Two-sided Dirac bounds for a muon bound to a hollow U nucleus

In the continuum in three dimensions (ħ = c = 1, unit mass), the radial Dirac equations are G′ + κG/r = (1 + E − V)F and F′ − κF/r = (1 − E + V)G, with V = −0.672/3.1 for r < 3.1 and −0.672/r beyond. This models a fixed nucleus with Z = 92, with rounded parameters and no other forces, and mc² is taken as 105.7 MeV. Bound the lowest level above −1 for κ = −1 (1s1/2), κ = −2 (2p3/2) and κ = 1 (2p1/2). Errors are relative to the binding energy 1 − E.

Bounds are rounded outwards (lower ones down, upper ones up). Errors come from the printed numbers.

Eliminating F shows that Q = ∫[(G′ + κG/r)²/(1 + E − V) + (1 − E + V)G²] dr vanishes on an eigenfunction. Its denominator is positive for E > −1, as V ≤ 0. Completing the square with any guess y(r) for −F/G gives Q ≥ ∫(1 + y²)(L − E)G² dr, where L = V + (1 − y² + y′ − 2κy/r)/(1 + y²). So E ≥ inf L. Since Q falls as E rises, any G with Q < 0 at a trial energy under 1 puts a level below it (Talman's minimax). Averages are taken in G². From a simple start, and with coefficients from convex optimization, each step adds the term that does best and can be rounded and proved in interval arithmetic, with near ties going to the shorter formula. A few of the others, picked by rank, are compared with it, using unrounded and uncertified optima. The tables give L at a few radii, the lower bound's error, and the time to round and prove it. Errors are measured from the middle of a validated node count's interval.

Take κ = −1 (1s1/2). As V ≥ −0.672/r, E ≥ √(1 − 0.672²) ≥ 0.740 (130%).
1. With y = 0.16, L = V + (0.9744 + 0.32/r)/1.0256 ≥ 0.833, tightest at r ≈ 3.1.
2. Adding r e^(−r) removes 78% of the error. That gain would be 76% as large with r/(1 + r²) and 18% with e^(−r). With y = 0.217 − 0.448r e^(−r), y′ + 2y/r = 0.434/r + 0.448(r − 3)e^(−r) and L ≥ 0.875, tightest at r ≈ 0.83, 3.1 and 5.8.
A node count gives 0.887001 < E < 0.887002.
step | L(0.9) | L(2.3) | L(4.1) | L(6.5) | L(10) | error | time
1 | 1.080 | 0.869 | 0.862 | 0.895 | 0.914 | 48% | 20 ms
2 | 0.877 | 0.913 | 0.879 | 0.876 | 0.885 | 11% | 0.2 s
G = r e^(−0.31r) has ⟨V⟩ ≈ −0.154577 and ⟨0.31²/(1.8925 − V)⟩ ≈ 0.046979, whose sum is below −0.1075, so E ≤ 0.8925 (4.9%). G = r e^(−0.557√(r² + 36)) has ⟨V⟩ ≈ −0.1630489 and ⟨(0.557r/√(36 + r²))²/(1.88719 − V)⟩ ≈ 0.0502355, whose sum is below −0.11281, so E ≤ 0.88719 (0.17%). The Schrödinger equation gives about 0.887599, rest mass included, which these bounds exclude even without the node count.

Take κ = −2 (2p3/2). As V ≥ −0.672/r, E ≥ √(1 − (0.672/2)²) ≥ 0.9418 (7.5%).
1. With y = 0.173, L = V + (0.970071 + 0.692/r)/1.029929 ≥ 0.9418, tightest at r ≈ 3.1.
2. Adding r e^(−r) removes 17% of the error. That gain would be 81% as large with e^(−r). With y = 0.171 − 0.2r e^(−r), y′ + 4y/r = 0.684/r + (0.2r − 1)e^(−r) and L ≥ 0.9425, tightest at r ≈ 3.1 and 10.
A node count gives 0.9458414 < E < 0.9458415.
step | L(2) | L(4.5) | L(7.4) | L(11) | L(20) | error | time
1 | 1.0611 | 0.9419 | 0.9419 | 0.9419 | 0.9419 | 7.5% | 10 ms
2 | 1.0136 | 0.9472 | 0.9431 | 0.9425 | 0.9428 | 6.2% | 80 ms
G = r² e^(−0.31r) has ⟨V⟩ ≈ −0.1006624 and ⟨0.31²/(1.94631 − V)⟩ ≈ 0.0469706, whose sum is below −0.05369, so E ≤ 0.94631 (0.87%). G = r² e^(−0.336√(r² + 6.25)) has ⟨V⟩ ≈ −0.10178758 and ⟨(0.336r/√(6.25 + r²))²/(1.945893 − V)⟩ ≈ 0.04768011, whose sum is below −0.054107, so E ≤ 0.945893 (0.095%).

Take κ = 1 (2p1/2).
1. With y = −1.39/r + 0.168, y′ − 2y/r = 4.17/r² − 0.336/r and L ≥ 0.939, tightest at r ≈ 3.1 and 8.3.
2. Adding r/√(4 + r²) removes 25% of the error. That gain would be 79% as large with e^(−r). With y = −1/r − 0.7 + 0.838r/√(4 + r²), y′ − 2y/r = 3/r² + 1.4/r − 1.676(2 + r²)/(4 + r²)^(3/2) and L ≥ 0.9402, tightest at r ≈ 8.5.
3. Adding r/(25 + r²) removes 36% of the error. That gain would be 81% as large with r e^(−0.2r). The term 1/r drops out. With y = −2.15 + 2.317r/√(4 + r²) − 1.24r/(25 + r²), y′ − 2y/r = 4.3/r − 4.634(2 + r²)/(4 + r²)^(3/2) + 1.24(25 + 3r²)/(25 + r²)² and L ≥ 0.9415, tightest at r ≈ 3.1, 6.9 and 19.
A node count gives 0.9437678 < E < 0.9437679.
step | L(2) | L(4.2) | L(7) | L(11) | L(20) | error | time
1 | 1.0329 | 0.9406 | 0.9392 | 0.9394 | 0.9409 | 8.5% | 0.1 s
2 | 0.9787 | 0.9470 | 0.9409 | 0.9412 | 0.9470 | 6.3% | 0.1 s
3 | 0.9768 | 0.9445 | 0.9416 | 0.9419 | 0.9418 | 4.0% | 0.3 s
G = r² e^(−0.32r) has ⟨V⟩ ≈ −0.1035705 and ⟨(3/r − 0.32)²/(1.94439 − V)⟩ ≈ 0.0479523, whose sum is below −0.05561, so E ≤ 0.94439 (1.1%). G = r² e^(−0.347√(r² + 6.25)) has ⟨V⟩ ≈ −0.10448472 and ⟨(3/r − 0.347r/√(6.25 + r²))²/(1.943855 − V)⟩ ≈ 0.04833946, whose sum is below −0.056145, so E ≤ 0.943855 (0.15%).

Without the node counts, the best bounds above put E(−2) − E(−1) between 5.8 and 7.5 MeV, and E(1) − E(−2) between −0.47 and 0.15 MeV, which leaves the sign of this spin–orbit splitting open.